A lower bound worked in full for FNSi, (4e, 4o)

The model geometry is linear, with these bond lengths in Å: N–F 1.31; Si–N 1.56. H is the Coulomb Hamiltonian of 4 electrons in the 4 natural orbitals of a ¹A₁ CASSCF/cc-pVDZ solution, with 13 inner orbitals (9 a₁, 2 b₁, 2 b₂) kept full.

Orbitals (C2v labels; main atomic weights):
1 (b₁), 2 (b₂): π(Si–N); N 2p 71%, Si 3p 27%
3 (b₁), 4 (b₂): π*(Si–N); Si 3p 62%, N 2p 26%, non-valence 10%

With E_pq = Σ_σ a†_pσ a_qσ, and leaving out the constant energy of the nuclei and inner orbitals, H = Σ h_pq E_pq + ½ Σ (pq|rs)(E_pq E_rs − δ_qr E_ps). The integrals below, rounded to whole millihartrees (mEh), define this finite model, whose lower bounds say nothing about the continuum. Those not related to them by permutation symmetry are zero.
h₁₁ = −1858, h₂₂ = −1858, h₃₃ = −1348, h₄₄ = −1348, h₁₃ = −376, h₂₄ = −376
(11|11) = 514, (22|22) = 514, (33|33) = 451, (44|44) = 451, (11|22) = 469, (11|33) = 463, (11|44) = 428, (22|33) = 428, (22|44) = 463, (33|44) = 413
(12|12) = 23, (13|13) = 142, (14|14) = 14, (23|23) = 14, (24|24) = 142, (34|34) = 19
(11|13) = 136, (11|24) = 121, (12|14) = 8, (12|23) = 8, (12|34) = 18, (13|22) = 121, (13|24) = 115, (13|33) = 101, (13|44) = 92, (14|23) = 14, (14|34) = 4, (22|24) = 136, (23|34) = 4, (24|33) = 92, (24|44) = 101

Enclose its lowest singlet energy E by a trial state and a certificate short enough to check.

Energy bounds are rounded outwards (lower ones down, upper ones up), and floors on eigenvalues and the certificate's constant are rounded down. Gaps come from the printed energies.

The determinant Φ with occupations |2200⟩ has E₀ = 2h₁₁ + 2h₂₂ + (11|11) + (22|22) + 4(11|22) − 2(12|12) = −4574. These orthogonal functions have its spin:
E₃₁E₄₂Φ, with squared norm 4 and coupling to Φ 4(13|24) − 2(14|23) = 432
E₃₁²Φ/2, with coupling to Φ (13|13) = 142, lies −2h₁₁ + 2h₃₃ − (11|11) + (33|33) − 4(11|22) + 4(22|33) + 2(12|12) − 2(23|23) = 811 above it
E₄₂²Φ/2, with coupling to Φ (24|24) = 142
E₃₁²E₄₂²Φ/4, with coupling to Φ 0
On Φ and these, H − E₀ has the lower triangle [0; 432, 4300; 142, 424, 811; 142, 424, 0, 811; 0, 432, 142, 142, 1698]. The coefficients 1, −0.07, −0.13, −0.13, 0.04 give E ≤ −4574 − 73.0606/1.055 ≤ −4643.25. Full CI, which is numerically exact, gives E ≤ −4645.743, so the correlation energy E₀ − E is 71.743 mEh.

On 4 electrons, H is a sum over pairs of K = (h + h′)/3 + v, where h and h′ act on the pair's two electrons and v is their repulsion. A singlet has on average 3 singlet and 3 triplet pairs. Each costs at least K's lowest eigenvalue for its spin (the D condition). The normalized pair 11 has 2×(−1858)/3 + 514 = −724.7, and 12 has (−1858 − 1858)/3 + 469 ± 23. Here are K's blocks, as rounded lower triangles, each with a floor on its eigenvalues that was proved by exact elimination.
Singlet 11, 13, 22, 24, 33, 44: [−724.7; 15.1, −463.7; 23.0, 11.3, −724.7; 11.3, 32.0, 15.1, −463.7; 142.0, −34.4, 14.0, 5.7, −447.7; 14.0, 5.7, 142.0, −34.4, 19.0, −447.7] ≥ −798.4
Singlet 12, 14, 23, 34: [−746.7; 3.7, −626.7; 3.7, 133.0, −626.7; 129.0, −29.3, −29.3, −466.7] ≥ −798.4
Triplet 12, 14, 23, 34: [−792.7; −12.3, −654.7; 12.3, −97.0, −654.7; 101.0, −37.3, 37.3, −504.7] ≥ −824.6
Triplet 13, 24: [−747.7; 4.0, −747.7] ≥ −751.7
So E ≥ −3×798.4 − 3×824.6 = −4869.0, a gap of 311% of the correlation energy.

Holes give the Q condition. The full shell has the Fock elements F₁₁ = −1858 + 514 + 2×469 − 23 + 2×463 − 142 + 2×428 − 14 = 1197, F₂₂ = −1858 + 514 + 2×469 − 23 + 2×428 − 14 + 2×463 − 142 = 1197, F₃₃ = −1348 + 451 + 2×463 − 142 + 2×428 − 14 + 2×413 − 19 = 1536, F₄₄ = −1348 + 451 + 2×428 − 14 + 2×463 − 142 + 2×413 − 19 = 1536, F₁₃ = 275 and F₂₄ = 275, and the energy tr(h + F) = −946. Its 4 holes have −F for h and the same repulsion, and form 3 singlet and 3 triplet pairs.
Singlet 11, 13, 22, 24, 33, 44: [−284.0; 62.7, −306.0; 23.0, 11.3, −284.0; 11.3, 32.0, 62.7, −306.0; 142.0, 13.2, 14.0, 5.7, −573.0; 14.0, 5.7, 142.0, 13.2, 19.0, −573.0] ≥ −641.5
Singlet 12, 14, 23, 34: [−306.0; 37.3, −469.0; 37.3, 133.0, −469.0; 129.0, 4.3, 4.3, −592.0] ≥ −642.2
Triplet 12, 14, 23, 34: [−352.0; 21.3, −497.0; −21.3, −97.0, −497.0; 101.0, −3.7, 3.7, −630.0] ≥ −663.7
Triplet 13, 24: [−590.0; 4.0, −590.0] ≥ −594.0
So E ≥ −946 − 3×642.2 − 3×663.7 = −4863.7, a gap of 304%.

Subtracting squares first does better. Let γ_pq = ⟨E_pq⟩ and Γ_pq,rs = Σ_στ ⟨a†_pσ a†_qτ a_sτ a_rσ⟩ = Γ_qp,sr = Γ_rs,pq in a real state, so that ⟨H⟩ = Σ h_pq γ_pq + ½ Σ (pr|qs) Γ_pq,rs. ‖B‖² is ⟨B†B⟩ summed over any spin components, and P†_pq = a†_p↑a†_q↓ + a†_q↑a†_p↓ (one term if p = q).
s₁ = ‖E₁₃ + 0.52E₂₄ + 0.24E₄₂ + 0.23E₃₁‖² = 0.0529γ₁₁ + 0.0576γ₂₂ + γ₃₃ + 0.2704γ₄₄ + 1.0529Γ₁₃,₃₁ + 0.328Γ₂₄,₄₂ + 0.46Γ₁₁,₃₃ + 0.7192Γ₁₂,₃₄ + 1.1504Γ₁₄,₃₂ + 0.2496Γ₂₂,₄₄
s₂ = ‖E₂₃ − 0.5E₃₄ − 0.41E₁₂ − 0.05E₁₄‖² = 0.1681γ₂₂ + γ₃₃ + 0.2525γ₄₄ + 0.041γ₂₄ + 0.1681Γ₁₂,₂₁ + 0.0025Γ₁₄,₄₁ + Γ₂₃,₃₂ + 0.25Γ₃₄,₄₃ + 0.041Γ₁₂,₄₁ − 0.82Γ₁₃,₂₂ − 0.1Γ₁₃,₄₂ + 0.41Γ₁₄,₂₃ + 0.05Γ₁₄,₄₃ − Γ₂₄,₃₃
s₃ = ‖E₂₄ − 0.27E₃₃ + 0.17E₄₂ + 0.14E₃₁‖² = 0.0196γ₁₁ + 0.0289γ₂₂ + 0.0729γ₃₃ + γ₄₄ − 0.0756γ₁₃ + 0.0196Γ₁₃,₃₁ + 1.0289Γ₂₄,₄₂ + 0.0729Γ₃₃,₃₃ + 0.28Γ₁₂,₃₄ − 0.0756Γ₁₃,₃₃ + 0.0476Γ₁₄,₃₂ + 0.34Γ₂₂,₄₄ − 0.6318Γ₂₃,₄₃
s₄ = ‖P†₂₂ + 0.22P†₁₁ + 0.18P†₄₄ + 0.07P†₃₃‖² = 1.0857 − 0.0484γ₁₁ − γ₂₂ − 0.0049γ₃₃ − 0.0324γ₄₄ + 0.0242Γ₁₁,₁₁ + 0.5Γ₂₂,₂₂ + 0.00245Γ₃₃,₃₃ + 0.0162Γ₄₄,₄₄ + 0.22Γ₁₁,₂₂ + 0.0154Γ₁₁,₃₃ + 0.0396Γ₁₁,₄₄ + 0.07Γ₂₂,₃₃ + 0.18Γ₂₂,₄₄ + 0.0126Γ₃₃,₄₄
s₅ = ‖P†₁₂ + 0.4P†₂₃ − 0.38P†₁₄ + 0.16P†₃₄‖² = 2.66 − 1.1444γ₁₁ − 1.16γ₂₂ − 0.1856γ₃₃ − 0.17γ₄₄ − 0.6784γ₁₃ + 0.632γ₂₄ + Γ₁₂,₁₂ + Γ₁₂,₂₁ + 0.1444Γ₁₄,₁₄ + 0.1444Γ₁₄,₄₁ + 0.16Γ₂₃,₂₃ + 0.16Γ₂₃,₃₂ + 0.0256Γ₃₄,₃₄ + 0.0256Γ₃₄,₄₃ − 0.76Γ₁₂,₁₄ + 0.8Γ₁₂,₂₃ + 0.8Γ₁₂,₃₂ + 0.32Γ₁₂,₃₄ − 0.76Γ₁₂,₄₁ + 0.32Γ₁₂,₄₃ − 0.304Γ₁₄,₂₃ − 0.304Γ₁₄,₃₂ − 0.1216Γ₁₄,₃₄ − 0.1216Γ₁₄,₄₃ + 0.128Γ₂₃,₃₄ + 0.128Γ₂₃,₄₃
s₆ = ‖P†₁₁ + 0.27P†₁₃ + 0.12P†₂₄ + 0.11P†₃₃‖² = 1.1867 − 1.0729γ₁₁ − 0.0144γ₂₂ − 0.085γ₃₃ − 0.0144γ₄₄ − 0.5994γ₁₃ + 0.5Γ₁₁,₁₁ + 0.0729Γ₁₃,₁₃ + 0.0729Γ₁₃,₃₁ + 0.0144Γ₂₄,₂₄ + 0.0144Γ₂₄,₄₂ + 0.00605Γ₃₃,₃₃ + 0.54Γ₁₁,₁₃ + 0.24Γ₁₁,₂₄ + 0.11Γ₁₁,₃₃ + 0.0648Γ₁₃,₂₄ + 0.0594Γ₁₃,₃₃ + 0.0648Γ₁₃,₄₂ + 0.0264Γ₂₄,₃₃
s₇ = ‖E₁₄ + 0.62E₃₄ + 0.58E₂₃ + 0.54E₁₂‖² = 0.2916γ₂₂ + 0.3364γ₃₃ + 1.3844γ₄₄ + 1.08γ₂₄ + 0.2916Γ₁₂,₂₁ + Γ₁₄,₄₁ + 0.3364Γ₂₃,₃₂ + 0.3844Γ₃₄,₄₃ + 1.08Γ₁₂,₄₁ + 0.6264Γ₁₃,₂₂ + 1.16Γ₁₃,₄₂ + 0.6696Γ₁₄,₂₃ + 1.24Γ₁₄,₄₃ + 0.7192Γ₂₄,₃₃
s₈ = ‖P†₂₃ − 0.42P†₁₂ − 0.14P†₃₄ − 0.11P†₁₄‖² = 2.4162 − 0.1885γ₁₁ − 1.1764γ₂₂ − 1.0196γ₃₃ − 0.0317γ₄₄ + 0.8092γ₁₃ + 0.1876γ₂₄ + 0.1764Γ₁₂,₁₂ + 0.1764Γ₁₂,₂₁ + 0.0121Γ₁₄,₁₄ + 0.0121Γ₁₄,₄₁ + Γ₂₃,₂₃ + Γ₂₃,₃₂ + 0.0196Γ₃₄,₃₄ + 0.0196Γ₃₄,₄₃ + 0.0924Γ₁₂,₁₄ − 0.84Γ₁₂,₂₃ − 0.84Γ₁₂,₃₂ + 0.1176Γ₁₂,₃₄ + 0.0924Γ₁₂,₄₁ + 0.1176Γ₁₂,₄₃ − 0.22Γ₁₄,₂₃ − 0.22Γ₁₄,₃₂ + 0.0308Γ₁₄,₃₄ + 0.0308Γ₁₄,₄₃ − 0.28Γ₂₃,₃₄ − 0.28Γ₂₃,₄₃
s₉ = ‖P†₁₁ − 0.23P†₂₂ + 0.15P†₃₃‖² = 1.0754 − γ₁₁ − 0.0529γ₂₂ − 0.0225γ₃₃ + 0.5Γ₁₁,₁₁ + 0.02645Γ₂₂,₂₂ + 0.01125Γ₃₃,₃₃ − 0.23Γ₁₁,₂₂ + 0.15Γ₁₁,₃₃ − 0.0345Γ₂₂,₃₃

In ⟨H⟩ − 227.9s₁ − 18s₂ − 136.8s₃ − 139.6s₄ − 46s₅ − 89s₆ − 49s₇ − 25s₈ − 40s₉, these coefficients change:
constant: −1.0857×139.6 − 2.66×46 − 1.1867×89 − 2.4162×25 − 1.0754×40 ≥ −482.97
γ₁₁: −1858 − 0.0529×227.9 − 0.0196×136.8 + 0.0484×139.6 + 1.1444×46 + 1.0729×89 + 0.1885×25 + 40 ≈ −1673.14
γ₂₂: −1858 − 0.0576×227.9 − 0.1681×18 − 0.0289×136.8 + 139.6 + 1.16×46 + 0.0144×89 − 0.2916×49 + 1.1764×25 + 0.0529×40 ≈ −1666.63
γ₃₃: −1348 − 227.9 − 18 − 0.0729×136.8 + 0.0049×139.6 + 0.1856×46 + 0.085×89 − 0.3364×49 + 1.0196×25 + 0.0225×40 ≈ −1577.18
γ₄₄: −1348 − 0.2704×227.9 − 0.2525×18 − 136.8 + 0.0324×139.6 + 0.17×46 + 0.0144×89 − 1.3844×49 + 0.0317×25 ≈ −1604.39
γ₁₃: −752 + 0.0756×136.8 + 0.6784×46 + 0.5994×89 − 0.8092×25 ≈ −677.33
γ₂₄: −752 − 0.041×18 − 0.632×46 − 1.08×49 − 0.1876×25 = −839.42
Γ₁₁,₁₁: 257 − 0.0242×139.6 − 0.5×89 − 0.5×40 ≈ 189.12
Γ₁₂,₁₂: 469 − 46 − 0.1764×25 = 418.59
Γ₁₂,₂₁: 23 − 0.1681×18 − 46 − 0.2916×49 − 0.1764×25 ≈ −44.72
Γ₁₃,₁₃: 463 − 0.0729×89 ≈ 456.51
Γ₁₃,₃₁: 142 − 1.0529×227.9 − 0.0196×136.8 − 0.0729×89 ≈ −107.13
Γ₁₄,₁₄: 428 − 0.1444×46 − 0.0121×25 ≈ 421.06
Γ₁₄,₄₁: 14 − 0.0025×18 − 0.1444×46 − 49 − 0.0121×25 ≈ −41.99
Γ₂₂,₂₂: 257 − 0.5×139.6 − 0.02645×40 ≈ 186.14
Γ₂₃,₂₃: 428 − 0.16×46 − 25 = 395.64
Γ₂₃,₃₂: 14 − 18 − 0.16×46 − 0.3364×49 − 25 ≈ −52.84
Γ₂₄,₂₄: 463 − 0.0144×89 ≈ 461.72
Γ₂₄,₄₂: 142 − 0.328×227.9 − 1.0289×136.8 − 0.0144×89 ≈ −74.79
Γ₃₃,₃₃: 225.5 − 0.0729×136.8 − 0.00245×139.6 − 0.00605×89 − 0.01125×40 ≈ 214.2
Γ₃₄,₃₄: 413 − 0.0256×46 − 0.0196×25 ≈ 411.33
Γ₃₄,₄₃: 19 − 0.25×18 − 0.0256×46 − 0.3844×49 − 0.0196×25 ≈ −6
Γ₄₄,₄₄: 225.5 − 0.0162×139.6 ≈ 223.24
Γ₁₁,₁₃: 272 − 0.54×89 = 223.94
Γ₁₁,₂₂: 23 − 0.22×139.6 + 0.23×40 ≈ 1.49
Γ₁₁,₂₄: 16 − 0.24×89 = −5.36
Γ₁₁,₃₃: 142 − 0.46×227.9 − 0.0154×139.6 − 0.11×89 − 0.15×40 ≈ 19.23
Γ₁₁,₄₄: 14 − 0.0396×139.6 ≈ 8.47
Γ₁₂,₁₄: 242 + 0.76×46 − 0.0924×25 = 274.65
Γ₁₂,₂₃: 16 − 0.8×46 + 0.84×25 = 0.2
Γ₁₂,₃₂: 242 − 0.8×46 + 0.84×25 = 226.2
Γ₁₂,₃₄: 230 − 0.7192×227.9 − 0.28×136.8 − 0.32×46 − 0.1176×25 ≈ 10.13
Γ₁₂,₄₁: 16 − 0.041×18 + 0.76×46 − 1.08×49 − 0.0924×25 ≈ −5.01
Γ₁₂,₄₃: 28 − 0.32×46 − 0.1176×25 = 10.34
Γ₁₃,₂₂: 16 + 0.82×18 − 0.6264×49 ≈ 0.07
Γ₁₃,₂₄: 36 − 0.0648×89 ≈ 30.23
Γ₁₃,₃₃: 202 + 0.0756×136.8 − 0.0594×89 ≈ 207.06
Γ₁₃,₄₂: 28 + 0.1×18 − 0.0648×89 − 1.16×49 ≈ −32.81
Γ₁₄,₂₃: 36 − 0.41×18 + 0.304×46 − 0.6696×49 + 0.22×25 ≈ 15.29
Γ₁₄,₃₂: 230 − 1.1504×227.9 − 0.0476×136.8 + 0.304×46 + 0.22×25 ≈ −19.2
Γ₁₄,₃₄: 184 + 0.1216×46 − 0.0308×25 ≈ 188.82
Γ₁₄,₄₃: 8 − 0.05×18 + 0.1216×46 − 1.24×49 − 0.0308×25 ≈ −48.84
Γ₂₂,₃₃: 14 − 0.07×139.6 + 0.0345×40 ≈ 5.61
Γ₂₂,₄₄: 142 − 0.2496×227.9 − 0.34×136.8 − 0.18×139.6 ≈ 13.48
Γ₂₃,₃₄: 8 − 0.128×46 + 0.28×25 ≈ 9.11
Γ₂₃,₄₃: 184 + 0.6318×136.8 − 0.128×46 + 0.28×25 ≈ 271.54
Γ₂₄,₃₃: 8 + 18 − 0.0264×89 − 0.7192×49 ≈ −11.59
Γ₃₃,₄₄: 19 − 0.0126×139.6 ≈ 17.24
Sharing each, unrounded, among its equal moments gives new integrals, and a new K.
Singlet 11, 13, 22, 24, 33, 44: [−737.18; −1.30, −734.05; 1.49, 0.05, −738.80; −3.79, −1.29, −5.52, −703.41; 19.23, −13.24, 5.61, −8.20, −623.06; 8.47, 5.66, 13.48, −55.02, 17.24, −623.11] ≥ −740.67
Singlet 12, 14, 23, 34: [−739.39; −5.08, −713.44; 0.31, −1.96, −738.47; 10.24, −42.90, 0.42, −655.19] ≥ −740.67
Triplet 12, 14, 23, 34: [−649.94; −0.07, −629.46; −0.11, 17.25, −632.79; −0.10, 5.94, 8.69, −643.19] ≥ −649.99
Triplet 13, 24: [−519.80; 31.52, −553.83] ≥ −572.64
So E ≥ −482.97 − 3×740.67 − 3×649.99 = −4654.95, a gap of 13%, and with the short trial state −4654.95 ≤ E ≤ −4643.25.

What each square buys, with the weights optimized afresh each time:
square | E ≥ with those up to it | E ≥ with all but it
s₁ | −4742.9 | −4836.9
s₂ | −4736.9 | −4661.6
s₃ | −4733.0 | −4689.5
s₄ | −4727.8 | −4705.3
s₅ | −4714.7 | −4710.1
s₆ | −4692.2 | −4688.2
s₇ | −4674.3 | −4688.5
s₈ | −4664.7 | −4674.3
s₉ | −4654.7 | −4664.7

A semidefinite program over all squares of aa, a†a† and a†a (DQG) certifies −4648.09 (a gap of 3.3%, in 0.07 s). Adding T1 and T2′, the sums of two squares of cubic operators whose three-electron terms cancel, gives −4646.459 (a gap of 1.0%, in 0.2 s).